Sum-rule bounds on the polarizability of fulminate

Fulminate, CNO⁻, is linear, in the order C–N–O along z. It has C–N = 1.19 Å and N–O = 1.25 Å. Ĥ is the Coulomb Hamiltonian of 10 electrons (12 more are frozen) in 10 orbitals: 1π⁴ 7σ² 2π⁴ of Hartree–Fock (RHF) in aug-cc-pVDZ, and the 5 virtual combinations spanning their coupled response to an electric field along z. Its rounded integrals define a finite-basis problem, not the continuum one. Energies are in Eh, with totals counted from E(RHF) = −167.115 Eh. The Fock levels are 1π −0.391 (48% on N), 7σ −0.250 (94% on C), 2π −0.146 (51% on O), v₁ 0.368, v₂ 0.379 and v₃ 0.656. Percentages are uncertified weights of orbitals on atoms and, below, of vectors in excitations i → a of the RHF determinant (only the largest are listed).

ψ is the lowest of 5068 ¹A₁ states (in C₂v). An excited state n, at ω above it, has strength s = |⟨n|Z|ψ⟩|², where Z sums the electrons' coordinates. Bound α_zz = 2Σs/ω in atomic units, from the sums m_k = Σsωᵏ, which are expectation values in ψ, and a sharp floor under ω. Bounds are rounded outwards. Widths are taken from the printed bounds; other table entries, intermediate steps and diagnostics use unrounded values.

Z takes ψ into 5067 excited ¹A₁ states, as 73% 2π → v₂ and 16% 7σ → v₁. The lowest (95% 2π → v₂) has ω ≥ Δ = 0.258. Both ψ and Δ come from an untimed diagonalization, and are then verified. The sums are m₀ = 8.56122, m₁ = 3.26960, m₂ = 1.49649 and m₃ = 1.03182. Putting every ω at Δ gives Unsöld's α_zz ≤ 2m₀/Δ = 17.122/0.258 ≈ 66.4. The mean is a₁ = m₁/m₀ = 0.38191, so by convexity α_zz ≥ 17.122/0.38191 ≈ 44.8. With the variance b₁² = m₂/m₀ − a₁² ≈ 0.02894, the worst case is a 2×2 matrix with elements a₁, b₁ and a* that has one level at Δ. That needs a* = 0.258 + 0.02894/(0.38191 − 0.258) ≈ 0.4916, so α_zz ≤ 17.122/(0.38191 − 0.02894/0.4916) ≈ 53.1. From m₃ the true element is a₂ ≈ 1.476, and 17.122/(0.38191 − 0.02894/1.476) ≈ 47.2 is a lower bound again. In general the sums through m_2k fix k Lanczos steps, and α_zz = 2m₀/(a₁ − b₁²/(a₂ − b₂²/…)). As the derivatives of 1/ω alternate in sign, this is too low when cut off after a_k (Gauss), and too high when closed by the a* that puts a pole at Δ (Radau):
k | a_k | b_k | a* | α_zz ≥ | ≤ | width/middle
1 | 0.3819 | 0.1701 | 0.4916 | 44.8 | 53.1 | 17%
2 | 1.476 | 0.4332 | 0.4487 | 47.2 | 48.3 | 2.3%
3 | 1.829 | 0.9494 | 0.9110 | 47.45 | 47.73 | 0.59%
4 | 2.124 | 1.058 | 1.181 | 47.517 | 47.612 | 0.20%
5 | 3.080 | 1.289 | 1.133 | 47.536 | 47.567 | 0.065%
6 | 3.133 | 1.434 | 1.286 | 47.541 | 47.553 | 0.025%

The 6 steps take 130 ms. At k = 2, Gauss puts the rounded strengths 8.368 at 0.356 and 0.193 at 1.501, and Radau 2.006 at 0.258, 6.422 at 0.394 and 0.134 at 1.654. The uncertified spectrum's main lines are 7.85 at 0.348 (57% 2π → v₂), 0.183 at 0.386 (61% 7σ → v₁) and 0.272 at 0.544 (71% 1π → v₂). Radau's pole at Δ gives 32% of its bound, but that level is dark. The upper side has 73% of the unrounded slack. The oscillator strengths sum to 2m₁ = 6.54, against 10 active electrons.

For comparison, coupled Hartree–Fock with all electrons and all of aug-cc-pVDZ gives α_zz = 46.9 (uncertified). At a frequency ν < 0.258, 2/ω becomes 1/(ω − ν) + 1/(ω + ν). At k = 6, the ν² coefficient of α_zz lies in [383.0, 384.6], and α_zz(ν) in:
ν | k = 1 | k = 2 | k = 6
0.077 | [46.7, 57.4] | [49.5, 51.2] | [49.928, 49.951]
0.15 | [53.0, 75.8] | [57.4, 61.8] | [58.10, 58.22]
0.23 | [70.3, 222.5] | [80.9, 125.4] | [83.2, 85.5]